The equation of state of the infinite-U Hubbard model on a chain with four-rings, pentagons and four sites per cell

Spin-½ electrons move on an infinite one-dimensional lattice with sites A, B, C and D in each cell, and the operators c are projected so that no site is doubly occupied. Each cell's bonds, with the far end's cell offset in brackets, are of five types:
  α: A–B, C–D
  β: A–C
  γ: B–D
  δ: A–A(1), C–C(1)
  ζ: B–D(1)
Coordination numbers are 4 for A and C, and 3 for B and D.

  H = −Σ_bonds t T_ij,

with T_ij = Σ_σ (c†_iσ c_jσ + h.c.) and n_i = n_i↑ + n_i↓. Here t = −1. Let e(n) be the ground-state energy per site at n electrons per site. What do bounds on it prove about the chemical potential, the charge gap at n = 1/4 and phase separation?

Bounds are rounded outwards (lower ones down, upper ones up), and the lines' intercepts down. Percentages come from the printed numbers.

Lower bounds come from Anderson's argument. In a symmetry-averaged state equivalent terms have equal means, so one cell of H − μ Σ n_i has the same mean as any cluster operator h with the same total coefficient for each type of term. That mean is at least the lowest level of h over all particle numbers, or the sum of these if several clusters share h. The equivalent sites are A ~ C and B ~ D. The coefficients are optimized on the sites A0 B0 C0 D0 D1 (I) and A0 A1 B1 C1 A2 (II), and then on A0 B0 C0 A1 B1 C1 D1 A2 C2 D2, there with T_ij and S_i·S_j allowed on further pairs (S_i the spin at i), in 5 s a point. Sites are named by position, so B1 is site B of cell 1. Upper bounds are from matrix-product states of bond dimension up to 56. The gap between the two is given relative to the energy that the upper bound gains over uncorrelated sites, filled at random. These have energy 0.

At n = 1/4, with sites numbered from 1 as listed, the coefficients on five sites, at μ = −2.03, round to
  h on I = 0.58 T_12 + 0.5 T_34 + 0.2 T_13 + T_24 + T_25 + 0.29 n_1 + 0.27 n_3 + 2.01 n_2 + n_4 + 0.61 n_5.
  h on II = 0.92 T_23 + 0.8 T_24 + 2(T_12 + T_25)/2 + 0.81(n_1 + n_5)/2 + 2.43 n_2 + 0.26 n_4 + 0.44 n_3.
With 0, 1, 2, … electrons the lowest levels are about 0.00, −0.478, −0.477, 0.03, 1.12, 4.18 on I; 0.00, −0.723, −0.723, −0.23, 0.40, 3.94 on II. The proved minima give e ≥ [−0.4781 − 0.7232 − 2.03]/4 ≥ −0.808.

The table's other lower bounds, including all those on 10 sites, come from separate certificates that are not shown. Unless stated otherwise, what follows uses the better lower bound in each row. Each certificate holds at every density, as a line of slope μ below e(n).
n | lower bound, 5 sites | lower bound, 10 sites | upper bound | gap | the better bound's line
1/8 | −0.453 | −0.381 | −0.359 | 6.1% | −0.078 − 2.431n
1/4 | −0.808 | −0.663 | −0.629 | 5.4% | −0.121 − 2.17n
3/8 | −1.034 | −0.866 | −0.809 | 7.0% | −0.484 − 1.019n
1/2 | −1.059 | −0.924 | −0.881 | 4.9% | −0.903 − 0.042n
7/12 | −1.016 | −0.895 | −0.833 | 7.4% | −1.223 + 0.562n
5/8 | −0.976 | −0.860 | −0.795 | 8.2% | −1.518 + 1.052n
3/4 | −0.793 | −0.681 | −0.627 | 8.6% | −2.149 + 1.957n
5/6 | −0.602 | −0.507 | −0.466 | 8.8% | −2.362 + 2.225n
7/8 | −0.453 | −0.413 | −0.384 | 7.6% | −2.44 + 2.316n
Exactly, e(0) = 0.

Since e is convex, its slopes on either side of n lie between those of any chords to a lower and a higher density. The best chords give:
  n = 1/8: μ ≥ (−0.381 − 0)/0.125 ≥ −3.05 and μ ≤ (−0.629 + 0.381)/0.125 ≤ −1.98
  n = 1/4: μ ≥ (−0.663 + 0.359)/0.125 ≥ −2.44 and μ ≤ (−0.809 + 0.663)/0.125 ≤ −1.16
  n = 3/8: μ ≥ (−0.866 + 0.629)/0.125 ≥ −1.90 and μ ≤ (−0.881 + 0.866)/0.125 ≤ −0.12
  n = 1/2: μ ≥ (−0.924 + 0.809)/0.125 ≥ −0.92 and μ ≤ (−0.795 + 0.924)/0.125 ≤ 1.04
  n = 7/12: μ ≥ (−0.895 + 0.881)/(1/12) ≥ −0.17 and μ ≤ (−0.627 + 0.895)/(1/6) ≤ 1.61
  n = 5/8: μ ≥ (−0.860 + 0.881)/0.125 ≥ 0.16 and μ ≤ (−0.627 + 0.860)/0.125 ≤ 1.87
  n = 3/4: μ ≥ (−0.681 + 0.833)/(1/6) ≥ 0.91 and μ ≤ (−0.384 + 0.681)/0.125 ≤ 2.38
  n = 5/6: μ ≥ (−0.507 + 0.627)/(1/12) ≥ 1.44 and μ ≤ (−0.384 + 0.507)/(1/24) ≤ 2.96
  n = 7/8: μ ≥ (−0.413 + 0.627)/0.125 ≥ 1.71
The charge gap at n = 1/4, the jump of the slope, is at most −1.16 + 2.44 = 1.28. Chords cannot show that it is positive.

If two densities coexist, e is linear between them. That rules out these pairs, and any that enclose them:
  0 and 1/4: mixed with weights 1/2 and 1/2, they have energy at least −0.332, but e(1/8) ≤ −0.359;
  1/8 and 3/8: mixed with weights 1/2 and 1/2, they have energy at least −0.624, but e(1/4) ≤ −0.629;
  1/4 and 1/2: mixed with weights 1/2 and 1/2, they have energy at least −0.794, but e(3/8) ≤ −0.809;
  3/8 and 5/8: mixed with weights 1/2 and 1/2, they have energy at least −0.863, but e(1/2) ≤ −0.881;
  1/2 and 5/6: mixed with weights 5/8 and 3/8, they have energy at least −0.768, but e(5/8) ≤ −0.795;
  7/12 and 7/8: mixed with weights 3/7 and 4/7, they have energy at least −0.620, but e(3/4) ≤ −0.627.

At a given μ the density minimizes e − μn. A line a + sn and a trial value Φ of e − μn then require a + (s − μ)n ≤ Φ.
  At μ = −1.5 the state with n = 1/4 reaches −0.254, so n ≥ (−0.254 + 0.121)/(−2.17 + 1.5) ≥ 0.19 and n ≤ (−0.254 + 0.903)/(−0.042 + 1.5) ≤ 0.45.
  At μ = −0.5 the state with n = 1/2 reaches −0.631, so n ≥ (−0.631 + 0.121)/(−2.17 + 0.5) ≥ 0.30 and n ≤ (−0.631 + 1.223)/(0.562 + 0.5) ≤ 0.56.
  At μ = 0.5 the state with n = 1/2 reaches −1.131, so n ≥ (−1.131 + 0.484)/(−1.019 − 0.5) ≥ 0.42 and n ≤ (−1.131 + 2.149)/(1.957 − 0.5) ≤ 0.70.
  At μ = 1.5 the state with n = 3/4 reaches −1.752, so n ≥ (−1.752 + 1.223)/(0.562 − 1.5) ≥ 0.56 and n ≤ (−1.752 + 2.362)/(2.225 − 1.5) ≤ 0.85.